Local energies for atoms coupled to cavities on a graph of six sites and eleven bonds

The bonds ⟨ij⟩ are 1–2, 1–3, 1–4, 2–3, 2–4, 2–5, 3–5, 3–6, 4–5, 4–6, 5–6. N bosonic excitations hop by −Σ t(bᵢ†bⱼ + bⱼ†bᵢ). On sites 1 and 6 a two-level atom holds at most one, at energy δ, and elsewhere a cavity holds any number, at energy 0. Enclose the lowest eigenvalue E₀ for
  (a) N = 2; t = 1; δ = −1
  (b) N = 2; t = 1; δ = −3

Bounds are rounded outwards (lower ones down, upper ones up). Percentages come from the rounded numbers as printed.

(a) Use the symmetric wavefunction ψ of the N positions, labelled by the sites' occupations. A hop from a site with n bosons then carries a factor n. No off-diagonal element is positive, so by Perron–Frobenius some ground state is nonnegative and has every symmetry. Up to the site permutations (3 4) and (1 6)(2 5), the amplitudes (with their weights) are ψ₁ on 110000 (4), ψ₂ on 101000 (8), ψ₃ on 100010 (4), ψ₄ on 100001 (2), ψ₅ on 020000 (2), ψ₆ on 011000 (8), ψ₇ on 010010 (2), ψ₈ on 002000 (2), ψ₉ on 001100 (2). The weight w counts the configurations that share an amplitude, times N!/Π nᵢ!. H is symmetric for the squared norm Σ wψ², and ⟨H⟩ = Σ wψ(Hψ)/Σ wψ². On the amplitudes, H acts as
  (Hψ)₁ = −ψ₁ − 2ψ₂ − ψ₃ − ψ₅ − 2ψ₆
  (Hψ)₂ = −ψ₁ − ψ₂ − ψ₃ − ψ₄ − ψ₆ − ψ₈ − ψ₉
  (Hψ)₃ = −ψ₁ − 2ψ₂ − ψ₃ − ψ₄ − 2ψ₆ − ψ₇
  (Hψ)₄ = −4ψ₂ − 2ψ₃ − 2ψ₄
  (Hψ)₅ = −2ψ₁ − 4ψ₆ − 2ψ₇
  (Hψ)₆ = −ψ₁ − ψ₂ − ψ₃ − ψ₅ − ψ₆ − ψ₇ − ψ₈ − ψ₉
  (Hψ)₇ = −2ψ₃ − 2ψ₅ − 4ψ₆
  (Hψ)₈ = −4ψ₂ − 4ψ₆
  (Hψ)₉ = −4ψ₂ − 4ψ₆
The row sums are −7, −7, −8, −8, −8, −8, −8, −8, −8, so E₀ ≥ −8 (Gershgorin).

For any positive ψ, the lowest level is a weighted average of the entry-by-entry ratios Hψ/ψ, as the overlap of ψ with that nonnegative ground state shows. So the least ratio is a lower bound (Barta), while ⟨H⟩ is an upper bound. ψ = (16, 16, 19, 18, 19, 19, 20, 18, 18) gives Hψ = (−124, −124, −143, −138, −148, −145, −152, −140, −140), with ratios of about −7.75, −7.75, −7.53, −7.67, −7.79, −7.63, −7.6, −7.78, −7.78. The least gives E₀ ≥ −148/19 ≥ −7.7895, and ⟨H⟩ = (−7936 − 15872 − 10868 − 4968 − 5624 − 22040 − 6080 − 5040 − 5040)/(1024 + 2048 + 1444 + 648 + 722 + 2888 + 800 + 648 + 648) ≤ −7.6787.

ψ = (46, 46, 53, 51, 55, 54, 57, 52, 52) gives Hψ = (−354, −354, −407, −392, −422, −415, −432, −400, −400), with ratios of about −7.70, −7.70, −7.68, −7.69, −7.67, −7.69, −7.58, −7.69, −7.69. The least gives E₀ ≥ −177/23 ≥ −7.6957, and ⟨H⟩ = (−65136 − 130272 − 86284 − 39984 − 46420 − 179280 − 49248 − 41600 − 41600)/(8464 + 16928 + 11236 + 5202 + 6050 + 23328 + 6498 + 5408 + 5408) ≤ −7.6797.

Hence −7.6957 ≤ E₀ ≤ −7.6797, a gap of 0.28% of the trial energy's depth below the best unsymmetrized configuration (at −2). Numerically (uncertified) E₀ ≈ −7.6799, so the lower bound has 99% of the slack.

(b) Now
  (Hψ)₁ = −3ψ₁ − 2ψ₂ − ψ₃ − ψ₅ − 2ψ₆
  (Hψ)₂ = −ψ₁ − 3ψ₂ − ψ₃ − ψ₄ − ψ₆ − ψ₈ − ψ₉
  (Hψ)₃ = −ψ₁ − 2ψ₂ − 3ψ₃ − ψ₄ − 2ψ₆ − ψ₇
  (Hψ)₄ = −4ψ₂ − 2ψ₃ − 6ψ₄
  (Hψ)₅ = −2ψ₁ − 4ψ₆ − 2ψ₇
  (Hψ)₆ = −ψ₁ − ψ₂ − ψ₃ − ψ₅ − ψ₆ − ψ₇ − ψ₈ − ψ₉
  (Hψ)₇ = −2ψ₃ − 2ψ₅ − 4ψ₆
  (Hψ)₈ = −4ψ₂ − 4ψ₆
  (Hψ)₉ = −4ψ₂ − 4ψ₆
The row sums are −9, −9, −10, −12, −8, −8, −8, −8, −8, so E₀ ≥ −12.

ψ = (3, 3, 3, 5, 2, 2, 2, 2, 2) gives Hψ = (−24, −26, −29, −48, −18, −19, −18, −20, −20), with ratios of about −8, −8.67, −9.67, −9.6, −9, −9.5, −9, −10, −10. The least gives E₀ ≥ −10, and ⟨H⟩ = (−288 − 624 − 348 − 480 − 72 − 304 − 72 − 80 − 80)/(36 + 72 + 36 + 50 + 8 + 32 + 8 + 8 + 8) = −1174/129 ≤ −9.1007.

ψ = (7, 8, 9, 15, 6, 6, 6, 6, 6) gives Hψ = (−64, −73, −83, −140, −50, −54, −54, −56, −56), with ratios of about −9.14, −9.125, −9.22, −9.33, −8.33, −9, −9, −9.33, −9.33. The least gives E₀ ≥ −28/3 ≥ −9.3334, and ⟨H⟩ = (−1792 − 4672 − 2988 − 4200 − 600 − 2592 − 648 − 672 − 672)/(196 + 512 + 324 + 450 + 72 + 288 + 72 + 72 + 72) = −9418/1029 ≤ −9.1525.

Hence −9.3334 ≤ E₀ ≤ −9.1525, a gap of 5.7% of the trial energy's depth below the best unsymmetrized configuration (at −6). Numerically E₀ ≈ −9.1602, so the lower bound has 96% of the slack.